Heat-bath dynamics of an Ising chain with second-neighbour coupling

Each site of an infinite chain has a spin + or −. A configuration's weight has a factor 2 for each pair of equal neighbours, 1/3 for each equal pair at distance 2 and 4 for each + spin. At rate 1 each site is redrawn given all the others. Bound the generator's gap Δ in equilibrium.

All bounds are rounded outwards (lower ones down, upper ones up), and net rates are rounded down. The percentage width comes from the printed bounds, as does the percentage after “at least”, which is rounded down.

Minus the generator is H = Σhᵢ, with projectors hᵢ = 1 − (conditional average over site i). In each context, with a dot for that site, the odds of +:− are
16:9 in ++·++
16:1 in ++·+− −+·++
4:9 in ++·−+ +−·++
4:1 in ++·−− +−·+− −+·−+ −−·++
1:9 in +−·−+
1:1 in +−·−− −−·−+
144:1 in −+·+−
36:1 in −+·−− −−·+−
9:1 in −−·−−

Path coupling gives Δ ≥ κ if a one-site difference between two copies always heals faster, by κ, than it spreads. It spreads to a neighbour at the difference of that neighbour's two flip rates. The worst contexts, one for each net rate:
context | healing rate | spreading rates at offsets −2,−1,1,2 | net
++−+·+−−+ | 1 | 128/425, 27/130, 3/10, 32/65 | −128/425
+++−·++−+ | 1 | 32/65, 108/325, 108/5365, 32/65 | −0.338
+++−·+−−+ | 1 | 32/65, 108/325, 27/370, 32/65 | −0.390
++++·+−−+ | 1 | 128/425, 108/325, 3/10, 32/65 | −0.426
++−−·−−++ | 1 | 32/65, 3/10, 3/10, 32/65 | −38/65
So it fails.

H² is H plus anticommutators, and only nearby ones can be negative. They obey {hᵢ,hⱼ} ≥ −c(hᵢ + hⱼ), with c the largest canonical correlation below 1 between the two sites, given the rest. The leading cases at each distance, one for each nonzero value:
context | joint weights | c²
++··++ | [[64,36], [36,81]] | 3888²/(100·117·100·117) = 11664/105625
++··+− | [[64,4], [36,9]] | 432²/(68·45·100·13) = 1296/27625
++··−+ | [[16,36], [1,9]] | 108²/(52·10·17·45) = 162/5525
++··−− | [[16,4], [1,1]] | 12²/(20·2·17·5) = 18/425
+−··−+ | [[4,1], [1,1]] | 3²/(5·2·5·2) = 9/100
+−··−− | [[36,1], [9,1]] | 27²/(37·10·45·2) = 81/3700
−+··+− | [[64,4], [4,1]] | 48²/(68·5·68·5) = 144/7225
++·+·++ | [[256,144], [144,9]] | 18432²/(400·153·400·153) = 16384/180625
++·+·−+ | [[64,144], [36,9]] | 4608²/(208·45·100·153) = 4096/27625
++·−·++ | [[16,36], [36,9]] | 1152²/(52·45·52·45) = 1024/4225
++·−·+− | [[16,4], [36,1]] | 128²/(20·37·52·5) = 1024/12025
++·−·−+ | [[4,36], [9,9]] | 288²/(40·18·13·45) = 64/325
+−·−·+− | [[4,1], [36,1]] | 32²/(5·37·40·2) = 64/925
+−·−·−+ | [[1,9], [9,9]] | 72²/(10·18·10·18) = 4/25
So c ≤ 108/325 and 32/65 at distances 1 and 2: H² ≥ (1 − 2Σc)H has coefficient −0.649 and fails.

The transfer matrix on ++, +−, −+, −− is [[8,3,0,0], [0,0,4,6], [24,1,0,0], [0,0,12,2]]/3. From 81x⁴ − 270x³ + 108x² − 960x − 4096 = 0 its top eigenvalue is 4.300, with left vector (1, 0.2484, 0.2042, 0.1367) and right (1, 1.633, 1.987, 2.187). Unrounded, these give P(+++) = 0.2938, P(++−) = 0.1800, P(+−+) = 0.0725, P(+−−) = 0.1197, P(−++) = 0.1800, P(−+−) = 0.0123, P(−−+) = 0.1197, P(−−−) = 0.0220.

Upper bounds. A test function Σₓe^(ikx)uₓ gives Δ ≤ f/S, its Dirichlet form over its variance, per site. Below, [w] is 1 where the string w occurs and 0 elsewhere. For u = spin at k = π/2, f sums probability × rate × |change|² over one direction of each move that contributes: ++(−→+)++ 0.0636 × 16/25 × 4; ++(−→+)+− 0.00433 × 16/17 × 4; ++(−→+)−+ 0.0947 × 4/13 × 4; ++(−→+)−− 0.0174 × 4/5 × 4; −+(−→+)++ 0.00433 × 16/17 × 4; −+(−→+)+− 0.000294 × 144/145 × 4; −+(−→+)−+ 0.00645 × 4/5 × 4; −+(−→+)−− 0.00118 × 36/37 × 4; +−(−→+)++ 0.0947 × 4/13 × 4; +−(−→+)+− 0.00645 × 4/5 × 4; +−(−→+)−+ 0.0157 × 1/10 × 4; +−(−→+)−− 0.00288 × 1/2 × 4; −−(−→+)++ 0.0174 × 4/5 × 4; −−(−→+)+− 0.00118 × 36/37 × 4; −−(−→+)−+ 0.00288 × 1/2 × 4; −−(−→+)−− 0.000528 × 9/10 × 4. S is the Fourier sum of the covariances at all distances, and both come from unrounded values. The best few distinct bounds from each length of string, with k the best multiple of π/2 or π/3 for each u:
u | mean | covariance at distance 0, 1, … | k | S | f | Δ ≤
spin | 0.332 | 0.890, 0.121, −0.309 | π/2 | 1.76 | 0.611 | 0.348
[++] | 0.474 | 0.249, 0.0693, −0.0423 | π/3 | 0.447 | 0.246 | 0.551
[+−] | 0.192 | 0.155, −0.0370, −0.0323 | π/2 | 0.26523 | 0.15275 | 0.576
[++−] | 0.180 | 0.148, −0.0324, −0.0324 | π/2 | 0.257 | 0.156 | 0.608
[+−−] | 0.120 | 0.105, −0.0143, −0.0143 | π/2 | 0.1558 | 0.1065 | 0.684
[++−−] | 0.112 | 0.0995, −0.0126, −0.0126, −0.0126 | π/2 | 0.1448 | 0.09968 | 0.689
Optimizing u on 3, 4, 5, 7, 9 sites (4, 8, 16, 64, 256 parameters, 0.5 s) gives Δ ≤ 0.315, 0.314, 0.3094, 0.3090, 0.3090 at k = 7π/16.

Lower bounds. Let εₘ be the least nonzero level of m consecutive terms with the worst fixed boundary. Terms more than 2 apart commute, so their products are ≥ 0, and ‖h‖ ≤ 1. Squaring the block and adding its translates, as Knabe did, then gives Δ ≥ (mεₘ − 2²)/(m − 2), which no length below makes positive. A semidefinite program also finds a γ for which H² − γH splits into positive m-term pieces and positive distant products, so Δ ≥ γ.
m | largest matrix | εₘ ≥ | that boundary | unknowns in the program | γ | seconds
3 | 8 | 0.5099 | +−…−+ | 96 | 0.226 | 0.07
4 | 16 | 0.4442 | ++…++ | 448 | 0.246 | 0.1
5 | 32 | 0.4460 | ++…+− | 1920 | 0.287 | 2
6 | 64 | 0.3916 | ++…++ | 7936 | 0.3018 | 67
7 | 128 | 0.3937 | ++…+− | – | not run | 0.2
8 | 256 | 0.3710 | ++…++ | – | not run | 0.5

So 0.3018 ≤ Δ ≤ 0.3090, a width of 2.3% of the upper bound. The level ε₈ exceeds Δ by at least 20%.